Exactly solvable pieces for the spin-2 Heisenberg model on the stacked kagome lattice, J = (1, 1/4)

Spins 2 sit on the infinite stacked kagome lattice (identical layers directly above each other). Its 3D cell has three sites (A1 to A3), and A2(0,1,0) is A2 shifted by (0,1,0) cells. Each cell's nine bonds form two symmetry classes:
class 1, J₁ = 1: A1–A2, A1–A2(0,1,0), A1–A3, A1–A3(−1,1,0), A2–A3, A2–A3(−1,0,0) (in a layer, making sheets)
class 2, J₂ = 1/4: A1–A1(0,0,1), A2–A2(0,0,1), A3–A3(0,0,1) (between layers, making chains)
H = Σ J Sᵢ·Sⱼ counts each bond once, with ħ = 1. Bound the ground-state energy per site, e.

Decimal bounds are rounded outwards (lower ones down, upper ones up). Gaps and percentages come from the printed numbers.

Let cₖ be the mean of ⟨S·S⟩ over class k. The classes have 2 and 1 bonds per site, so e = 2c₁ + (1/4)c₂. An operator inequality on a small piece, averaged over its symmetry copies, constrains c₁ and c₂ in any state. Minimizing e under such constraints gives a lower bound. A piece's sites are numbered as listed, and a sum of spins shares its letter with its quantum number.

Single bonds allow −6 ≤ c₁, c₂ ≤ 4, so e ≥ −27/2, with the optimum c = (−6, −6).

Stars.
(a) On the four-arm star {A1, A2, A3, A2(0,1,0), A3(−1,1,0)}, K = S₂+S₃+S₄+S₅ and T = S₁+K give S₁·K = (1/2)T(T+1) − (1/2)K(K+1) − 3, with minimum −18 at (K, T) = (8, 6) (next −16 at (7, 5), then −14 at (6, 4)). Its four bonds of class 1 give 4c₁ ≥ −18, which the last optimum's −24 violates.
(b) On the six-arm star {A1, A2, A3, A1(0,0,1), A1(0,0,−1), A2(0,1,0), A3(−1,1,0)}, K = S₂+…+S₇ and T = S₁+K give S₁·K = (1/2)T(T+1) − (1/2)K(K+1) − 3, with minimum −26 at (K, T) = (12, 10) (next −24 at (11, 9), then −22 at (10, 8)). Its bonds 1–2, 1–3, 1–6, 1–7 (class 1) and 1–4, 1–5 (class 2) give 4c₁ + 2c₂ ≥ −26, which the last optimum's −36 violates.
By (a) and (b), e = (3/8)(4c₁) + (1/8)(4c₁ + 2c₂) ≥ −27/4 − 13/4 = −10, now at c = (−9/2, −4).

Simplices.
(c) On the triangle {A1, A2, A3}, T = S₁+S₂+S₃ gives S₁·S₂ + S₁·S₃ + S₂·S₃ = (1/2)T(T+1) − 9, with minimum −9 at T = 0 (next −8 at 1, then −6 at 2). Its three bonds of class 1 give 3c₁ ≥ −9, which the last optimum's −27/2 violates.
The new optimum also rests on a piece of an earlier kind.
(d) On the two-arm star {A1, A1(0,0,1), A1(0,0,−1)}, K = S₂+S₃ and T = S₁+K give S₁·K = (1/2)T(T+1) − (1/2)K(K+1) − 3, with minimum −10 at (K, T) = (4, 2) (next −8 at (3, 1), then −7 at (4, 3)). Its two bonds of class 2 give 2c₂ ≥ −10, which the last optimum's −8 satisfies.
By (d) and (c), e = (1/8)(2c₂) + (2/3)(3c₁) ≥ −5/4 − 6 = −29/4, now at c = (−3, −5).

Complete multipartite pieces gain nothing, as c = (−3, −5) still satisfies the one inequality kept for these pieces: 2c₁ + 2c₂ ≥ −20, from equal weights on the square {A1, A2(0,0,1), A2, A1(0,0,1)} (opposite corners first).

Pieces with weighted inner bonds.
(e) On the bow tie {A1, A2, A3, A2(0,1,0), A3(−1,1,0)}, K = S₂+S₃, L = S₄+S₅, M = K+L and T = S₁+M give 3S₁·M + 2S₄·S₅ + 2S₂·S₃ = (3/2)T(T+1) − (3/2)M(M+1) + L(L+1) + K(K+1) − 33, with minimum −42 at (K, L, M, T) = (2, 2, 4, 2), (2, 3, 5, 3) and (3, 3, 6, 4) (next −40), up to swapping like groups of sites. Its six bonds of class 1, counted with their weights, give 16c₁ ≥ −42, which the last optimum's −48 violates.
(f) On the 7-site piece {A1, A1(0,0,1), A1(0,0,−1), A2, A3, A2(0,1,0), A3(−1,1,0)}, K = S₄+S₅, L = S₆+S₇, M = S₂+S₃+K+L and T = S₁+M give 3S₁·M + 2S₆·S₇ + 2S₄·S₅ = (3/2)T(T+1) − (3/2)M(M+1) + L(L+1) + K(K+1) − 33, with minimum −66 at (K, L, M, T) = (2, 2, 8, 6), (2, 3, 9, 7) and (3, 3, 10, 8) (next −64), up to swapping like groups of sites. Its bonds 1–4, 1–5, 1–6, 1–7, 4–5, 6–7 (class 1) and 1–2, 1–3 (class 2), counted with their weights, give 16c₁ + 6c₂ ≥ −66, which the last optimum's −78 violates.
By (e) and (f), e = (1/12)(16c₁) + (1/24)(16c₁ + 6c₂) ≥ −7/2 − 11/4 = −25/4, now at c = (−21/8, −4).

Trial states give upper bounds.
Point the spins in a plane, with A1 at 0°, A2 at 120°, A3 at 240°, and turn them by 0°, 0° and 180° per cell along the three axes. Then c₁ = 4cos 120° and c₂ = 4cos 180°, so e ≤ −5.
Put A3 down and A1 and A2 up, reversing with each step along the third axis. Then 4 of 6 and 3 of 3 bonds are antiparallel, so c = (−4/3, −4) and e ≤ −11/3 < −3.6666.
On each antiparallel bond of class 1, with i up and j down, now apply exp(−2iθ SˣᵢSʸⱼ), and write s = sin θ, u = cos θ. These gates commute, and a partner of spin S shortens a site's mean spin by u^(2S). Summing 2S over a site's partners gives m = 8 (A1, A2) and 16 (A3). With g = uᵐ⁻¹, a gated bond's ⟨S·S⟩ is multiplied by gᵢgⱼ + s(gᵢ + gⱼ), and any other's by u^(2S) for each partner that its ends don't share:
  c₁ = (4/3)u⁸ − (8/3)u²² − (8/3)su⁷ − (8/3)su¹⁵
  c₂ = −(8/3)u¹⁶ − (4/3)u³²
At s = 0.09, c ≈ (−1.60687, −3.66933) and e ≤ −4.1310.

Each row keeps the pieces above it, except in the last column. Gaps run from the exact fractions above to the −5 of the coplanar state, relative to its magnitude.
pieces added | inequalities kept for these pieces (the strongest for each left side) | e ≥ | gap | e ≥ from these and single bonds
single bonds | 4 | −13.5000 | 170% | −13.5000
stars | 6 | −10.0000 | 100% | −10.0000
simplices | 1 | −7.2500 | 45% | −7.5000
complete multipartite pieces | 1 | −7.2500 | 45% | −13.0000
pieces with weighted inner bonds | 23 | −6.2500 | 25% | −6.2500
The last column also rests on:
  for simplices, e = (1/4)c₂ + (2/3)(3c₁) ≥ −3/2 − 6 = −15/2
  for complete multipartite pieces, e = (7/4)c₁ + (1/8)(2c₁ + 2c₂) ≥ −21/2 − 5/2 = −13
Of the inequalities kept in all rows together, 24 aren't printed above, as no bound in the table needs them.

So −6.2500 ≤ e ≤ −5.0000. The coplanar state, with c = (−2, −4), leaves slack 10 in (e) and 10 in (f). Multiplied by 1/12 and 1/24, that is 67% and 33% of the gap of 5/4. With e ≤ −5, single bonds and the lettered inequalities force −2.625 ≤ c₁ ≤ −1.875; −5.000 ≤ c₂ ≤ 1.000.

Varying J₂ alone needs no new inequality. The bound is then a broken line:
J₂ | optimal c | e ≥
0 to 3/4 | (−21/8, −4) | −21/4 − 4J₂
3/4 to 2 | (−9/4, −5) | −9/2 − 5J₂